Lowest energy at 3 flux quanta per cell in a rectangular lattice with plane group p2mm

A spinless charge in the infinite plane has H = (−i∇ − A)² + V, with

V = 0.1 C₁ − 0.1 C₂
C₁ = cos y
C₂ = cos x cos 2y

The coordinates are the phases bᵢ·r of the cell's reciprocal basis, so ∇² = ∂x² + 0.75∂y², with energies in units of ħ²b₁²/2m. Reciprocal vectors G = (h, j) have integer entries, and |G|² = h² + 0.75j². Lengths are in units of 1/b₁. The field B = curl A is uniform, and B times the cell's area is 2π × 3. Bound the bottom E₀ of the spectrum.

Bounds are rounded outwards (lower ones down, upper ones up) unless marked ≈, and the factors exp(−X/2) and √(1 − exp(−X)) below are rounded up. Percentages come from the printed numbers.

The cell's area is 4π²/√0.75, so B ≈ 0.4134967, and without V the Landau levels are (2n + 1)B. Term by term, V ≥ v = −(0.1×1 + 0.1×1) = −0.2. Hence E₀ ≥ B + v ≥ 0.2134. By the diamagnetic inequality, E₀ is also at least its value with no field, which plane waves put above −0.0073. To mix the two, let K = (−i∇ − A)² ≥ B and write H = 0.9K + (0.1K + V). The bracket is at least the bottom of −0.1∇² + V, which plane waves put above −0.0530. So E₀ ≥ 0.9B − 0.0530 ≥ 0.3191, better than either.

Let P project on the lowest Landau level. It turns a wave exp(iG·r) into exp(−X/2) times a unitary, with X = |G|²/2B. These are the waves of V and V²:

wave | G² | sum of coefficients' sizes ≤ | X | exp(−X/2) ≤
C₁ | 0.75 | 1 | 0.907 | 0.636
C₂ | 4 | 1 | 4.837 | 0.090
C₃ = cos x cos y | 1.75 | 1 | 2.116 | 0.348
C₄ = cos 2y | 3 | 1 | 3.628 | 0.164
C₅ = cos 2x | 4 | 1 | 4.837 | 0.090
C₆ = cos x cos 3y | 7.75 | 1 | 9.37 | 0.010
C₇ = cos 4y | 12 | 1 | 14.5 | 0.001
C₈ = cos 2x cos 4y | 16 | 1 | 19.3 | 0.001

So ‖PVP‖ ≤ 0.1×0.636 + 0.1×0.09 = 0.0726. Each wave leaks out of the level with amplitude √(1 − exp(−X)), so the squared coupling to higher levels is at most (0.1×0.773 + 0.1×0.997)² ≤ 0.0314. It's also at most ‖PV²P‖, and
V² = 0.0075 − 0.01 C₃ + 0.005 C₄ + 0.0025 C₅ − 0.01 C₆ + 0.0025 C₇ + 0.0025 C₈
makes that at most 0.0075 + 0.01×0.348 + 0.005×0.164 + 0.0025×0.09 + 0.01×0.01 + 0.0025×0.001 + 0.0025×0.001 ≤ 0.0122. The two blocks of H are at least B − 0.0726 ≥ 0.34089 and 3B + v ≥ 1.04049. The 2×2 matrix with that diagonal and squared coupling 0.0122 gives E₀ ≥ 0.3238, the best so far. From above, the level's Gaussian state damps each wave by exp(−X). Centred at (0, 1)π, where C₁ ≈ −1.00 and C₂ ≈ 1.00, it gives E₀ ≤ 0.3724.

The unitaries for (1, 0) and (0, 1) commute up to exp(±2πi × 1/3), so they reduce to 3×3 clock and shift matrices, times phases exp(iθ₁) and exp(iθ₂). Now let P keep N levels. At each θ, Ritz's method gives an upper bound. Any E < (2N + 1)B + v is a lower one if no eigenvalue falls below it on subtracting [PV²P − (PVP)²]/[(2N + 1)B + v − E] (Schur). The best state's energy is stationary in θ, so a grid of half-spacing δ misses it by at most ½Σ|V(G)|(|h| + |j|)²δ² ≈ 0.500δ², an allowance that the lower bounds include.

N | (2N + 1)B + v | E₀ ≥ | E₀ ≤ | width/(B − E₀) | allowance for θ | time
1 | 1.04 | 0.3437 | 0.3499 | 9.5% | 2.1×10⁻⁵ | 1.4 s
2 | 1.87 | 0.3470 | 0.3499 | 4.4% | 2.1×10⁻⁵ | 1.2 s
4 | 3.52 | 0.34787 | 0.34852 | 0.99% | 2.1×10⁻⁵ | 1.5 s
8 | 6.83 | 0.348057 | 0.348145 | 0.13% | 2.1×10⁻⁵ | 2.0 s
20 | 16.75 | 0.348063 | 0.348085 | 0.034% | 2.1×10⁻⁵ | 6.8 s

So 0.348063 ≤ E₀ ≤ 0.348085, and the lattice lowers the energy by between 0.065411 and 0.065434. The lowest level's upper bound alone finds 97% of the proved 0.065411. At other fields:

flux quanta | B | E₀ | B − E₀
0 | 0 | [−0.0073, −0.0072] | [0.0072, 0.0073]
2 | 0.27566 | [0.2219, 0.2221] | [0.0535, 0.0538]
3 | 0.4134967 | [0.348063, 0.348085] | [0.065411, 0.065434]
6 | 0.82699 | [0.7407, 0.7408] | [0.0861, 0.0863]